Lehmann's bounds on four ¹Σ⁺ levels of BHe⁵⁺ at R = 2 bohr

Two electrons move in the continuum around fixed nuclei: B and He are a distance R apart, where R = 2. In atomic units Ĥ = h₁ + h₂ + 1/r₁₂, with h = −∇²/2 − 5/r_B − 2/r_He. Energies omit the nuclear repulsion, 10/2 = 5. The point group is C∞v, of whose rotations about the z axis only multiples of 45° are used to sort the states. In the sector ¹Σ⁺ (totally symmetric), the levels are E₀ ≤ E₁ ≤ …, with each multiplet counted once. Enclose the lowest few together.

Energy bounds are rounded outwards (lower ones and ρ down, upper ones up), and certified gaps are rounded up. Heights above E₀ and their percentages come from the printed bounds.

The states of h below −1.59 are counted by the eigenvalues above 1 of its Birman–Schwinger kernel. Expanding that in 1300 Sturmians, with a bound on the rest, shows that eigenvalue number 19 is at most 0.967, so there are only 18: 8×σ + 4×π + δ. Gaussian orbitals |i⟩ approximate those, and 3×π + 6×σ + δ more allow for correlation. Bounds on their residuals prove h ≥ Σ eᵢ|i⟩⟨i| − 1.59(1 − P), where P projects on all 32. These are the main ones used below, with their radius about the centre of charge, their mean inverse distance from each kind of centre (which shows where they sit) and their e:

orbital | √⟨r²⟩ | ⟨1/r_B⟩ | ⟨1/r_He⟩ | e
1σ | 0.665 | 5.00 | 0.50 | −13.506
2σ | 1.23 | 0.86 | 1.43 | −4.852
3σ | 1.52 | 1.28 | 0.39 | −3.889
4σ | 1.4 | 0.98 | 1.43 | −3.827
5σ | 2.3 | 0.55 | 0.55 | −2.290
6σ | 2.9 | 0.60 | 0.27 | −1.922
7σ | 2.2 | 0.61 | 0.71 | −1.845

Without repulsion a configuration has its bare energy, the sum of its e. A state with an electron outside P is only known to lie above −13.506 − 1.59 = −15.096, a ceiling on every bound from these orbitals. Bazley's projection restores part of the repulsion: by Cauchy–Schwarz, 1/r₁₂ is at least the operator that is (Q r₁₂ Q)⁻¹ on a set Q of configurations and 0 elsewhere, so that replacement lowers every level.

Alone in Q, a configuration is lifted by 1/⟨r₁₂⟩, which is less than its true ⟨1/r₁₂⟩, while the others stay at their bare energies. The lowest few are:

sector | configuration | bare | ⟨r₁₂⟩ | bare + 1/⟨r₁₂⟩ | ⟨1/r₁₂⟩
¹Σ⁺ | (1σ)² | −13.506 − 13.506 = −27.012 | 0.4375 | −24.73 | 3.13
¹Σ⁺ | 1σ 2σ | −13.506 − 4.852 = −18.358 | 1.548 | −17.71 | 0.852
¹Σ⁺ | 1σ 3σ | −13.506 − 3.889 = −17.395 | 1.119 | −16.50 | 1.25
¹Σ⁺ | 1σ 4σ | −13.506 − 3.827 = −17.333 | 1.568 | −16.70 | 0.978
¹Σ⁺ | 1σ 5σ | −13.506 − 2.290 = −15.796 | 2.332 | −15.37 | 0.540
¹Σ⁺ | 1σ 6σ | −13.506 − 1.922 = −15.428 | 2.408 | −15.01 | 0.589
¹Σ⁺ | 1σ 7σ | −13.506 − 1.845 = −15.351 | 2.218 | −14.90 | 0.614

That projection supplies a ρ ≤ Eₙ. Take the lowest n Ritz functions ψ of K correlated Gaussians, with upper bounds λ and residuals r = (Ĥ − λ)ψ. If their matrix of (Ĥ − x)(Ĥ − ρ) has k negative eigenvalues, then at least k levels lie between x and ρ, so Eₙ₋ₖ > x. That is Lehmann's bound. Even with half its kinetic energy, h is certified to stay above −29. So with T the electrons' kinetic energy and any s > 0, Ĥ + c ≥ (T + s)/2 for c = 58 + s/2. Dividing the product by Ĥ + c gives a weighted bound, in which (ρ + c)μ takes the place of ‖r‖² when x is near λ, for a certified μ ≥ 2⟨r|(T + s)⁻¹|r⟩. For comparison, "one by one" estimates the gap from applying that to single functions from the top down, each taking as its ρ the better of the result for the level above and Bazley's bound on it.

¹Σ⁺ has 14·15/2 (σ⊗σ) + 7·8/2 (π⊗π) + 2·3/2 (δ⊗δ) = 136 configurations. With Q made from the lowest orbitals:

orbitals | size of Q | E₀ ≥ | E₁ ≥ | E₂ ≥ | E₃ ≥ | E₄ ≥
1 | 1 | −24.727 | −18.358 | −17.395 | −17.333 | −15.796
2 | 3 | −24.716 | −17.707 | −17.395 | −17.333 | −15.796
4 | 4 | −24.711 | −17.706 | −17.395 | −17.333 | −15.796
5 | 7 | −24.671 | −17.705 | −17.333 | −16.471 | −15.796
8 | 13 | −24.649 | −17.677 | −16.573 | −16.434 | −15.796
13 | 22 | −24.643 | −17.669 | −16.570 | −16.433 | −15.428
18 | 47 | −24.628 | −17.667 | −16.538 | −16.393 | −15.351
26 | 79 | −24.570 | −17.656 | −16.516 | −16.333 | −15.325
32 | 136 | −24.251 | −17.645 | −16.414 | −16.272 | −15.317

Take n = 4, ρ = −15.317, s = 20 and c = 68. In brackets is each Ritz value's gap to its weighted lower bound, with both rounded outwards:

K | λ₀ | λ₁ | λ₂ | λ₃ | seconds
8 | −23.561 (31.093) | −17.049 (33.160) | −15.792 (18.831) | −15.616 (13.259) | 0.2
16 | −23.952 (6.005) | −17.476 (9.934) | −16.197 (8.623) | −16.068 (6.993) | 0.4
32 | −24.023 (0.155) | −17.596 (2.392) | −16.343 (2.832) | −16.208 (1.672) | 0.9
64 | −24.032 (0.017) | −17.627 (0.125) | −16.368 (0.381) | −16.236 (0.276) | 2.3
128 | −24.0335 (0.0016) | −17.630 (0.012) | −16.371 (0.029) | −16.239 (0.031) | 6.7
256 | −24.03359 (0.00025) | −17.6306 (0.0018) | −16.3718 (0.0041) | −16.2393 (0.0052) | 23

At K = 256, the certified gaps compare with the estimates from the matrix's diagonal alone:

level | ‖r‖²/(ρ − λ) | unweighted gap | μ(ρ + c)/(ρ − λ) | weighted gap | one by one
E₀ | 4.60/8.71659 ≈ 0.53 | 0.55 | 4.01×10⁻⁵·52.683/8.71659 ≈ 0.00024 | 0.00025 | 0.00032
E₁ | 5.18/2.3136 ≈ 2.2 | 4.5 | 7.55×10⁻⁵·52.683/2.3136 ≈ 0.0017 | 0.0018 | 0.0032
E₂ | 5.25/1.0548 ≈ 5.0 | 4.9 | 7.99×10⁻⁵·52.683/1.0548 ≈ 0.0040 | 0.0041 | 0.032
E₃ | 5.24/0.9223 ≈ 5.7 | 3.7 | 8.95×10⁻⁵·52.683/0.9223 ≈ 0.0051 | 0.0052 | 0.0051

level | leading configurations (uncertified) | best enclosure | height above E₀
E₀ | (1σ)² 98% | [−24.03384, −24.03359] | —
E₁ | 1σ 2σ 91%, 1σ 4σ 8% | [−17.6324, −17.6306] | [6.40119, 6.40324] (±0.016%)
E₂ | 1σ 4σ 70%, 1σ 3σ 18% | [−16.3759, −16.3718] | [7.65769, 7.66204] (±0.028%)
E₃ | 1σ 3σ 75%, 1σ 4σ 17% | [−16.2445, −16.2393] | [7.78909, 7.79454] (±0.035%)